Effective mass along ∇x from the ground state's density, in a hexagonal lattice with space group P6̄

In the infinite continuum, H = −∇² + (∇²√ρ)/√ρ has ground state √ρ, where

ρ = 1 − 0.15 C₁ + 0.3 C₂ + 0.2 C₃
C₁ = cos z
C₂ = [sin x − sin y − sin(x − y)] cos z
C₃ = sin(2x − y) − sin(x − 2y) − sin(x + y)

The coordinates are the phases of the reciprocal basis vectors, in which ∇² = ∂x² + ∂x∂y + ∂y² + 0.5∂z². For small k along ∇x the lowest band is φ|k|². Bound φ = m/m*, which is also a mean-field condensate's superfluid fraction at this density.

Bounds and percentage ranges are rounded outwards (lower limits down, upper ones up). Percentages come from the printed numbers.

For periodic u, the state √ρ exp(iκ(x + u)) has energy κ²J, where J = ⟨ρ|∇(x + u)|²⟩ is a mean over the cell. The best u is exact to order κ², so φ = min J. Subdividing the cell proves 0.07 ≤ ρ ≤ 1.93, so φ ≥ 0.07. By Cauchy–Schwarz, any conserved current also gives a lower bound. A uniform one gives φ ≥ 1/⟨1/ρ⟩ ≥ 0.80. At fixed x, ρ averages to 1, so no u(x) improves on φ ≤ 1.

Any u has a residual r = ∇·ρ∇(x + u), and correcting it would lower J by exactly ⟨r (−∇·ρ∇)⁻¹ r⟩. Replacing ρ there by its extremes puts the minimum between J − R/0.07 and J − R/1.93, where R = ⟨r (−∇²)⁻¹ r⟩. These 43 waves are needed, with −∇²f = tf:

wave | t | mean square
f₁ = cos x cos z | 1.5 | 1/4
f₂ = cos(x − y) cos z | 1.5 | 1/4
f₃ = cos y cos z | 1.5 | 1/4
f₄ = cos(2x − y) | 3 | 1/2
f₅ = cos(x + y) | 3 | 1/2
f₆ = cos x | 1 | 1/2
f₇ = sin x | 1 | 1/2
f₈ = cos(x − y) | 1 | 1/2
f₉ = sin(x − y) | 1 | 1/2
f₁₀ = sin y | 1 | 1/2
f₁₁ = sin x cos z | 1.5 | 1/4
f₁₂ = sin(x − y) cos z | 1.5 | 1/4
f₁₃ = sin y cos z | 1.5 | 1/4
f₁₄ = sin(2x − y) | 3 | 1/2
f₁₅ = sin(x + y) | 3 | 1/2
f₁₆ = cos x cos 2z | 3 | 1/4
f₁₇ = sin x cos 2z | 3 | 1/4
f₁₈ = cos(x − y) cos 2z | 3 | 1/4
f₁₉ = sin(x − y) cos 2z | 3 | 1/4
f₂₀ = sin(x − 2y) | 3 | 1/2
f₂₁ = sin y cos 2z | 3 | 1/4
f₂₂ = cos(2x − y) cos z | 3.5 | 1/4
f₂₃ = cos(x + y) cos z | 3.5 | 1/4
f₂₄ = sin 2x | 4 | 1/2
f₂₅ = sin(2x − 2y) | 4 | 1/2
f₂₆ = sin 2x cos z | 4.5 | 1/4
f₂₇ = sin(2x − 2y) cos z | 4.5 | 1/4
f₂₈ = sin 2y cos z | 4.5 | 1/4
f₂₉ = sin(2x − y) cos 2z | 5 | 1/4
f₃₀ = sin(x + y) cos 2z | 5 | 1/4
f₃₁ = sin(x − 2y) cos 2z | 5 | 1/4
f₃₂ = sin 2x cos 2z | 6 | 1/4
f₃₃ = sin(2x − 2y) cos 2z | 6 | 1/4
f₃₄ = sin(3x − y) cos z | 7.5 | 1/4
f₃₅ = sin(3x − 2y) cos z | 7.5 | 1/4
f₃₆ = sin(2x + y) cos z | 7.5 | 1/4
f₃₇ = sin(2x − 3y) cos z | 7.5 | 1/4
f₃₈ = sin(x + 2y) cos z | 7.5 | 1/4
f₃₉ = sin 3x | 9 | 1/2
f₄₀ = sin(3x − 3y) | 9 | 1/2
f₄₁ = sin 3y | 9 | 1/2
f₄₂ = sin(4x − 2y) | 12 | 1/2
f₄₃ = sin(2x + 2y) | 12 | 1/2

∇x·∇C₁ = 0, ∇x·∇C₂ = f₁ − 0.5 f₂ − 0.5 f₃ and ∇x·∇C₃ = 1.5 f₄ − 1.5 f₅. So u = 0 has r = 0.3 f₁ − 0.15 f₂ − 0.15 f₃ + 0.3 f₄ − 0.3 f₅ and R = 0.3²×(1/4)/1.5 + 0.15²×(1/4)/1.5 + 0.15²×(1/4)/1.5 + 0.3²×(1/2)/3 + 0.3²×(1/2)/3 ≈ 0.05250, giving 0.250 ≤ φ ≤ 0.973, which gains nothing from below. Next vary u in f₁, f₂, f₄ and f₅.

−∇·(C₁∇f₁) = (1/2) f₆ + f₁₆
−∇·(C₂∇f₁) = (1/8) f₉ + (1/8) f₁₀ − (3/8) f₁₄ − (3/8) f₁₅ + (3/8) f₁₉ + (3/8) f₂₁ + (1/2) f₂₄ − (5/8) f₂₉ − (5/8) f₃₀ + (3/4) f₃₂
−∇·(C₃∇f₁) = −(3/4) f₂₇ + (3/4) f₂₈ + (3/2) f₃₄ − (3/2) f₃₆
−∇·(C₁∇f₂) = (1/2) f₈ + f₁₈
−∇·(C₂∇f₂) = −(1/8) f₇ + (1/8) f₁₀ + (3/8) f₁₄ − (3/8) f₁₇ + (3/8) f₂₀ + (3/8) f₂₁ − (1/2) f₂₅ + (5/8) f₂₉ + (5/8) f₃₁ − (3/4) f₃₃
−∇·(C₃∇f₂) = −(3/4) f₂₆ − (3/4) f₂₈ + (3/2) f₃₅ − (3/2) f₃₇
−∇·(C₁∇f₄) = 3 f₂₂
−∇·(C₂∇f₄) = (3/4) f₁₁ − (3/4) f₁₂ − (3/2) f₂₆ + (3/2) f₂₇ + (9/4) f₃₄ − (9/4) f₃₅
−∇·(C₃∇f₄) = (3/4) f₁₅ + (3/4) f₂₀ − (9/4) f₃₉ − (9/4) f₄₀ + 3 f₄₂
−∇·(C₁∇f₅) = 3 f₂₃
−∇·(C₂∇f₅) = (3/4) f₁₁ − (3/4) f₁₃ − (3/2) f₂₆ + (3/2) f₂₈ + (9/4) f₃₆ − (9/4) f₃₈
−∇·(C₃∇f₅) = −(3/4) f₁₄ + (3/4) f₂₀ + (9/4) f₃₉ + (9/4) f₄₁ − 3 f₄₃

With coefficients c₁, c₂, c₄ and c₅, J = 1 − 0.15 c₁ + 0.075 c₂ − 0.3 c₄ + 0.3 c₅ + 0.375 c₁² + 0.375 c₂² + 1.5 c₄² + 1.5 c₅². Near its minimum, u = 0.2 f₁ − 0.1 f₂ + 0.1 f₄ − 0.1 f₅ has J ≈ 0.951 and
r = −0.15 f₃ + 0.015 f₆ − 0.00375 f₇ − 0.0075 f₈ − 0.0075 f₉ − 0.00375 f₁₀ + 0.0225 f₁₂ − 0.0225 f₁₃ + 0.01875 f₁₄ + 0.0075 f₁₅ + 0.03 f₁₆ − 0.01125 f₁₇ − 0.015 f₁₈ − 0.0225 f₁₉ + 0.01125 f₂₀ − 0.01125 f₂₁ + 0.045 f₂₂ − 0.045 f₂₃ − 0.03 f₂₄ − 0.015 f₂₅ − 0.015 f₂₆ − 0.015 f₂₇ + 0.05625 f₂₉ + 0.0375 f₃₀ + 0.01875 f₃₁ − 0.045 f₃₂ − 0.0225 f₃₃ − 0.1275 f₃₄ + 0.0975 f₃₅ + 0.1275 f₃₆ − 0.03 f₃₇ − 0.0675 f₃₈ + 0.09 f₃₉ + 0.045 f₄₀ + 0.045 f₄₁ − 0.06 f₄₂ − 0.06 f₄₃.
Then R ≈ 0.00771 (its largest parts being 49% from f₃, 7.0% from f₃₄ and 7.0% from f₃₆), so 0.84 ≤ φ ≤ 0.95. The best u has the symmetry of ∇x·∇ρ, and all such waves up to a cutoff give:

symmetrized waves in u | J ≤ | φ ≥ | φ ≤ | width/(1 − φ) | time
26 with t ≤ 3 | 0.947 | 0.892 | 0.945 | 91% | 1 ms
63 with t ≤ 6 | 0.946 | 0.902 | 0.945 | 74% | 2 ms
142 with t ≤ 11 | 0.9427 | 0.9325 | 0.9423 | 17% | 11 ms
336 with t ≤ 19.5 | 0.9419 | 0.9400 | 0.9418 | 3.1% | 17 ms

So 1.0617 ≤ m*/m ≤ 1.0639. The table's percentages take 1 − φ as 0.0582. Second order in ρ − 1 gives 1 − 0.05250, which is provably too high, by 9.7% to 13% of 1 − φ. Along ∇z, φ lies in [0.9627, 0.9628], so that direction is lighter.

Changing the modulation gives:

ρ | second order | certified φ
1 − 0.075 C₁ + 0.15 C₂ + 0.1 C₃ | 0.9869 | [0.9865, 0.9866]
1 + 0.3 C₂ + 0.2 C₃ | 0.9475 | [0.9427, 0.9429]
1 − 0.15 C₁ + 0.2 C₃ | 0.9700 | [0.9684, 0.9685]
1 − 0.15 C₁ + 0.3 C₂ | 0.9775 | [0.9756, 0.9757]